The best shape of cluster for the Kondo lattice model on the kagome lattice at n = 1

Spin-½ electrons move on an infinite two-dimensional lattice with sites A, B and C in each cell. Each site i also has a localized spin ½, labelled i′. Each cell's bonds, with the far end's cell offset in brackets, are A–B, A–C, B–C, B–A(1,0), C–A(0,1), B–C(1,−1). Each site has four bonds.

  H = −Σ_bonds t T_ij + Σ_sites J_K S_i·S_i′,

with T_ij = Σ_σ (c†_iσ c_jσ + h.c.), n_i = n_i↑ + n_i↓ and S_i the spin at i. Here t = 1 and J_K = −2. There is n = 1 electron per site, and e is the ground-state energy per site.

Which of these clusters of five sites gives the highest lower bound on e? Sites are named by position, so B10 is site B of cell (1,0).
  (a) B00 C00 A01 B01 A10
  (b) A00 B00 C00 A01 B01
  (c) A00 B00 C00 A01 A10
  (d) A01 B01 C01 C10 A11

Bounds are rounded outwards (lower ones down, upper ones up). Gaps come from the printed numbers.

Averaging a ground state over the lattice's symmetries keeps its energy and gives equivalent terms equal means. All sites are equivalent. So if a cluster operator h has the same total coefficient, for each type of term, as one cell of H − μ Σ n_i, then 3e − 3μ = ⟨h⟩, which is at least the lowest level λ of h over all sectors of particle number and Sᶻ. Each bound has its own best μ, and a cluster's means refer to a mixture of the lowest states of h with the right density. A cell has six bonds, so with the sites numbered as listed, equal weights are:
cluster | bonds | shape | weight of a bond | of a site
(a) | 12 15 23 34 | path | 3/2 | 3/5
(b) | 12 13 23 34 45 | triangle, two dangling sites | 6/5 | 3/5
(c) | 12 13 23 25 34 | triangle, two dangling sites | 6/5 | 3/5
(d) | 12 13 23 24 25 45 | two triangles | 1 | 3/5

Upper bounds come from trial states. Uncorrelated sites, filled at random so as to minimize just the on-site terms, have energy −0.5. A Fermi sea among frozen local spins (hardly any net spin) gives e ≤ −1.7887. Separate strips holding 5/6 of the bonds, in matrix-product states of bond dimension 50, give e ≤ −1.6623. A gap is the distance from a lower bound to −1.7887, relative to the energy −0.5 + 1.7887 = 1.2887 gained over the uncorrelated sites.

Each bound is at its best μ. N lists the particle numbers in one optimal mixture, with uncertified probabilities.
cluster | equal weights | optimized weights | gap | N | seconds
(a) | −2.8858 | −2.7721 | 76% | 5 | 2
(b) | −2.4910 | −2.1922 | 31% | 4 (0.257), 5 (0.486), 6 (0.257) | 5
(c) | −2.4914 | −2.1819 | 31% | 5 | 4
(d) | −2.2015 | −2.1237 | 26% | 5 (0.99), others (0.01) | 3

Cluster (d) is best either way. Here a cluster with more bonds always gives the better optimized bound. Reweighting helps (c) most, by 0.3095.

The weights of (a), at μ = 0, round to
  h = −4.09(T_12 + T_23)/2 − 1.91(T_15 + T_34)/2 − 4.18(S_1·S_1′ + S_3·S_3′)/2 − 1.79 S_2·S_2′ − 0.03(S_4·S_4′ + S_5·S_5′)/2.
With 0, 1, 2, … electrons the lowest levels are about 0.00, −3.51, −6.33, −7.49, −8.280, −8.316, −8.280, −7.49, −6.33, −3.51, 0.00. The proved minimum gives e ≥ −8.3163/3 = −2.7721.

The weights of (c), at μ = 1.44, round to
  h = −3.73(T_12 + T_13)/2 − 1.94 T_23 − 0.33(T_25 + T_34)/2 − 1.62 S_1·S_1′ − 4.3(S_2·S_2′ + S_3·S_3′)/2 − 0.08(S_4·S_4′ + S_5·S_5′)/2 − 1.43 n_1 − 2.96(n_2 + n_3)/2 + 0.07(n_4 + n_5)/2.
The levels are about 0.00, −5.74, −10.68, −10.830, −10.859, −10.866, −10.858, −10.72, −10.52, −9.67, −8.64. The proved minimum gives e ≥ [−10.8661 + 1.44 × 3]/3 ≥ −2.1821. A separate certificate, not shown, has less rounded coefficients, and its own minimum over all particle numbers gives −2.1819.

For (d), at μ = 0, h is the sum over rows of the coefficient times the average of the operators.
operators | equal share | mean at equal shares (uncertified) | optimized coefficient, rounded
T_ij, total −6:
  T_12, T_23, T_24, T_25 | 2/3 | 0.96 | −6
  T_13, T_45 | 1/3 | 1.08 | 0
S_i·S_i′, total −6:
  S_1·S_1′, S_3·S_3′, S_4·S_4′, S_5·S_5′ | 4/5 | 0.12 | 0
  S_2·S_2′ | 1/5 | 0.05 | −6
The levels are about 0.00, −3.84, −6.371, −6.371, −6.371, −6.371, −6.371, −6.371, −6.371, −3.84, 0.00. The proved minimum gives e ≥ −6.3710/3 ≥ −2.1237. Equal weights let ⟨T_13⟩ exceed ⟨T_12⟩ by 0.12, and the optimum brings both to about 0.96.

The gap 0.3350 of (d) splits among the terms of H by the difference of their uncertified means:
term | coefficient per site | mean in the bound | in the best trial state | part of the gap
T_ij | −2 | 0.95913 | 0.83385 | 0.251
S_i·S_i′ | −2 | 0.10270 | 0.06052 | 0.084

Two shapes can share H, each adding its own λ. Pairing (d) with (c) gains nothing at this precision. No other pair was tried.

Result: −2.1237 ≤ e ≤ −1.7887, a gap of 26%. The lower bound comes from cluster (d), as worked above.

With J_K tripled, the optimized bounds become (a) −3.2473, (b) −2.7447, (c) −2.7197 and (d) −2.6480, so the lead is unchanged.